Spin-polarized electrons in a Landau level at ν = 4/5 with V₁, V₃, V₅ and V₇ repulsion: bounds in the thermodynamic limit

Spin-polarized electrons are restricted to a Landau level of the infinite plane, at filling ν = 4/5. Pairs of relative angular momentum m have the energies V₁ = 1, V₃ = 1, V₅ = 1 and V₇ = 1, and the others none. The magnetic length is 1. Bound e, the least energy per particle of a translation-invariant state.

Bounds are rounded outwards (lower ones down, upper ones up). Gaps come from the printed numbers.

Uniform Hartree–Fock has e₀ = 2ν Σ V_m = 6.4. Fourier components b_G of the local filling add Σ b_G² U(G)/(2ν), where U = 4 Σ V_m L_m(G²) exp(−G²/2) = (16 − 64 G² + 68 G⁴ − (92/3) G⁶ + (20/3) G⁸ − (11/15) G¹⁰ + (7/180) G¹² − (1/1260) G¹⁴) exp(−G²/2). These periodic states (the crystals are triangular), averaged over translations, bound e from above. Each shows its first shells with |b_G| > 0.002, with U at the unrounded G, and r collects the other shells and the rounding.
Stripes of wave number 0.95, G ≈ 0.95, 1.90, 2.85: e₀ + (5/8)·[2·0.187²·(−3.128) + 2·0.151²·(−1.520) + 2·0.101²·(−0.752) + r] ≤ 6.208, with r ≈ −0.004.
Hole crystal, G ≈ 1.20, 2.09, 2.41: e₀ + (5/8)·[6·0.139²·(−1.062) + 6·0.067²·(−1.701) + 6·0.047²·(−0.815) + r] ≤ 6.285, with r ≈ −0.005.
Two-hole bubbles, G ≈ 0.85, 1.48, 1.70: e₀ + (5/8)·[6·0.137²·(−3.232) + 6·0.053²·0.128 + 6·0.027²·(−0.655) + r] ≤ 6.157, with r ≈ −0.025.
Three-hole bubbles, G ≈ 0.70, 1.20, 1.39: e₀ + (5/8)·[6·0.136²·(−1.705) + 6·0.050²·(−1.062) + 6·0.023²·0.043 + r] ≤ 6.253, with r ≈ −0.031.

The pair projector on m has the Fourier transform 4π L_m(q²) exp(−q²/2), with Laguerre's L_m. A positive-definite interaction costs at least its Hartree energy less its self-energy, which for that projector is ν − (−1)^m per particle. Pairs with even m don't occur, so their energies can be changed freely, and the others can be lowered. So use any pair energies w_m with w_m ≤ V_m for odd m and P(x) = Σ w_m L_m(x) ≥ 0 for x = q² ≥ 0. As hole pairs can't be negative, the number of pairs per particle at each odd m is also at least 2(2ν − 1)/ν = 3/2. Then e ≥ 6 − (1/5) Σ_even w_m + (3/10) Σ_odd w_m.

The table gives the best such bound, with w_m to six places, as more m are used. It also describes the dual optimum (uncertified): the rings where P = 0, which carry all its structure factor, and its pairs per particle in each channel, which would be 8/5 without correlations.
m ≤ | e ≥ | gap | first rings, q | pairs, m = 1, 3, … | time
0 | 6.000 | 65% | – | – | 10 ms
2 | 6.000 | 65% | – | – | 0.2 s
4 | 6.000 | 65% | – | – | 0.1 s
6 | 6.000 | 65% | – | – | 0.1 s
8 | 6.000 | 65% | – | – | 0.6 s
12 | 6.001 | 64% | 1.21, 2.26, 3.37 | 1.50, 1.50, 1.50, 1.50 | 0.6 s
20 | 6.009 | 61% | 1.18, 2.18, 2.73 | 1.51, 1.50, 1.50, 1.50 | 2 s
32 | 6.012 | 60% | 1.17, 2.09, 2.41 | 1.51, 1.50, 1.50, 1.50 | 0.8 s
So 6.012 ≤ e ≤ 6.157, with the lower bound from the row m ≤ 32, whose own certificate isn't printed. Gaps are shares of e₀ − 6.157 = 0.243, and include the trial state's error.

Other fillings, with m ≤ 20:
ν | e ≥ | e ≤ | best state tried
1/6 | 0.000 | 0.521 | two-electron bubbles
1/4 | 0.284 | 1.039 | two-electron bubbles
1/3 | 0.799 | 1.751 | three-electron bubbles
2/5 | 1.341 | 2.403 | stripes of wave number 0.9
1/2 | 2.254 | 3.317 | stripes of wave number 0.9